Sturmian bounds for BeH₆⁹⁺ as a piece of the honeycomb lattice

Nuclei 1–7, of charges 1, 1, 1, 4, 1, 1, 1, are fixed in the xy plane at (0,2), (2,0), (2,2), (3,1), (3,3), (5,1) and (6,2), with x in units of 0.4 and y in units of 0.4√3. An electron in ℝ³, at distances r₁, …, r₇ from them, has H = −½Δ − 1/r₁ − 1/r₂ − 1/r₃ − 4/r₄ − 1/r₅ − 1/r₆ − 1/r₇ in atomic units. We enclose its ground energy E.

Bounds are rounded outwards (lower ones down, upper ones up), and the ratios Mv/v up for E's lower bound and down for its upper one. Gaps and percentages of −E come from the printed bounds.

The point group is Cs, and no two sites are equivalent. The table gives the distances Rᵢⱼ, the potential of the other charges Zⱼ, and ⟨H⟩ (rounded up) in each nucleus's own 1s orbital. Distances, overlaps and matrices are shown rounded, but used unrounded.
site | to 1 | to 2 | to 3 | to 4 | to 5 | to 6 | to 7 | Σ Zⱼ/Rᵢⱼ | 1s energy
1 | 0 | 1.6 | 0.8 | 1.39 | 1.39 | 2.12 | 2.4 | 6.37 | −5.78
2 | 1.6 | 0 | 1.39 | 0.8 | 2.12 | 1.39 | 2.12 | 8.01 | −6.37
3 | 0.8 | 1.39 | 0 | 0.8 | 0.8 | 1.39 | 1.6 | 9.57 | −7.06
4 | 1.39 | 0.8 | 0.8 | 0 | 1.39 | 0.8 | 1.39 | 5.92 | −13.8
5 | 1.39 | 2.12 | 0.8 | 1.39 | 0 | 1.6 | 1.39 | 6.68 | −5.98
6 | 2.12 | 1.39 | 1.39 | 0.8 | 1.6 | 0 | 0.8 | 8.79 | −6.71
7 | 2.4 | 2.12 | 1.6 | 1.39 | 1.39 | 0.8 | 0 | 6.37 | −5.78
Site 4 gives E ≤ −13.8, and merging all 10 units of charge gives E ≥ −50.

In the inner product of −½Δ + k²/2, k/rᵢ = Σₙ Pᵢₙ/n, where Pᵢₙ projects on the n² Sturmians of shell n about site i (hydrogen orbitals, all with exponent k). So H ≥ −k²/2 exactly when K = Σ ZᵢPᵢₙ/n is at most k (Birman–Schwinger). Past shell N, replacing 1/n by 1/(N+1) raises K and gives a lower bound on E, while replacing it by 0 gives an upper bound. As Σₙ Pᵢₙ = 1, either leaves a finite matrix.

For N = 1, K ≤ 5 + ½Σ ZᵢPᵢ₁, and that sum's nonzero eigenvalues are those of Mᵢⱼ = S(Rᵢⱼ)Zⱼ, with the overlap S(R) = (1+kR)e^(−kR). For a positive v, the top one lies between the least and greatest (Mv)ᵢ/vᵢ (Collatz–Wielandt). At k = 7.1, S(0.8) = 0.023, S(1.39) = 0.00058 and the rest are under 0.0005. Here are M and a v:
M | 1 | 2 | 3 | 4 | 5 | 6 | 7 | v | Mv/v
1 | 1 | <0.001 | 0.023 | 0.002 | 0.001 | <0.001 | <0.001 | 1 | 1.026
2 | <0.001 | 1 | 0.001 | 0.091 | <0.001 | 0.001 | <0.001 | 1 | 1.093
3 | 0.023 | 0.001 | 1 | 0.091 | 0.023 | 0.001 | <0.001 | 1 | 1.139
4 | 0.001 | 0.023 | 0.023 | 4 | 0.001 | 0.023 | 0.001 | 1 | 4.071
5 | 0.001 | <0.001 | 0.023 | 0.002 | 1 | <0.001 | 0.001 | 1 | 1.027
6 | <0.001 | 0.001 | 0.001 | 0.091 | <0.001 | 1 | 0.023 | 1 | 1.116
7 | <0.001 | <0.001 | <0.001 | 0.002 | 0.001 | 0.023 | 1 | 1 | 1.026
So K ≤ 5 + 4.071/2 ≤ 7.1, and E ≥ −25.205.
For the upper bound, K ≥ Σ ZᵢPᵢ₁. At k = 4.05, S(0.8) = 0.166, S(1.39) = 0.024, S(1.6) = 0.011, S(2.12) = 0.0018 and S(2.4) = 0.00064. Here are M and a v:
M | 1 | 2 | 3 | 4 | 5 | 6 | 7 | v | Mv/v
1 | 1 | 0.011 | 0.166 | 0.097 | 0.024 | 0.002 | 0.001 | 0 | –
2 | 0.011 | 1 | 0.024 | 0.664 | 0.002 | 0.024 | 0.002 | 1 | 4.369
3 | 0.166 | 0.024 | 1 | 0.664 | 0.166 | 0.024 | 0.011 | 1 | 4.369
4 | 0.024 | 0.166 | 0.166 | 4 | 0.024 | 0.166 | 0.024 | 5 | 4.099
5 | 0.024 | 0.002 | 0.166 | 0.097 | 1 | 0.011 | 0.024 | 0 | –
6 | 0.002 | 0.024 | 0.024 | 0.664 | 0.011 | 1 | 0.166 | 1 | 4.369
7 | 0.001 | 0.002 | 0.011 | 0.097 | 0.024 | 0.166 | 1 | 0 | –
So K reaches 4.099 ≥ 4.05, and E ≤ −8.20125.

More shells, with k tuned, give these bounds in interval arithmetic. Only functions invariant under Cs are needed, as the ground state is positive.
N | functions | tail 10/(N+1) | lower | upper | gap/(−E) | time
1 | 7 | 5 | −24.6 | −8.4 | 118% | 20 ms
2 | 28 | 10/3 | −18.2 | −9.7 | 62% | 20 ms
3 | 70 | 5/2 | −15.8 | −11.2 | 33% | 30 ms
4 | 140 | 2 | −14.9 | −12.3 | 19% | 40 ms
6 | 392 | 10/7 | −14.24 | −13.41 | 6.0% | 0.2 s
8 | 840 | 10/9 | −14.08 | −13.67 | 3.0% | 0.7 s
10 | 1540 | 10/11 | −14.01 | −13.78 | 1.7% | 5.2 s
From N = 6 to 10 the gap falls like N^−2.5. At N = 10 the printed upper bound still doesn't beat site 4's single orbital, −13.8. An uncertified Ritz calculation in 355 Gaussians gives −13.92.

A cut only misprices the weight beyond it. Here, uncertified, are the N = 10 trial state's weights ⟨Pᵢₙ⟩ in percent, the Gaussians' ⟨1/rᵢ⟩ = −∂E/∂Zᵢ, and the same derivative of the N = 2 lower bound.
site | n=1 | 2 | 3 | 4 | 5 | 6 | 7 | n>7 | ⟨1/rᵢ⟩ | at N=2
1 | <0.1 | 0.7 | 5.1 | 17.3 | 26.4 | 17.2 | 8.5 | 24.8 | 0.729 | 1.95
2 | 1.9 | 13.8 | 34.1 | 26.2 | 8.3 | 4.6 | 2.6 | 8.5 | 1.23 | 2.01
3 | 2.8 | 16.0 | 34.4 | 23.7 | 7.6 | 4.6 | 2.5 | 8.4 | 1.28 | 2.01
4 | 91.0 | 8.6 | 0.3 | 0.1 | <0.1 | <0.1 | <0.1 | <0.1 | 4.01 | 5.85
5 | <0.1 | 0.8 | 5.4 | 17.7 | 26.3 | 16.7 | 8.4 | 24.7 | 0.733 | 1.95
6 | 2.3 | 14.9 | 34.3 | 25.0 | 7.9 | 4.6 | 2.5 | 8.5 | 1.25 | 2.01
7 | <0.1 | 0.7 | 5.0 | 17.2 | 26.5 | 17.3 | 8.5 | 24.8 | 0.728 | 1.95
So ⟨−½Δ⟩ ≈ −13.92 + 0.729 + 1.23 + 1.28 + 4×4.01 + 0.733 + 1.25 + 0.728 ≈ 8.1. Cutting only some sites from 8 shells to 2 drops the lower bound from −14.08 to −14.78 for {1} (5.1% of −E), −14.78 for {7} (5.1%), −14.77 for {5} (5.0%), −14.42 for {2} (2.5%), −14.41 for {6} (2.4%), −14.40 for {3} (2.3%) and −14.08 for {4} (the same to these digits).

Changing the charge of {6}, at N = 8:
charge | E
0.25 | [−13.15, −12.76]
0.5 | [−13.45, −13.06]
0.75 | [−13.76, −13.36]
1 | [−14.08, −13.67]
1.25 | [−14.39, −13.98]
1.5 | [−14.71, −14.30]
E is concave in it, with slope −⟨1/r₆⟩. So the chords from 1 to 0.25 and 1.5 prove 0.69 ≤ ⟨1/r₆⟩ ≤ 2.08.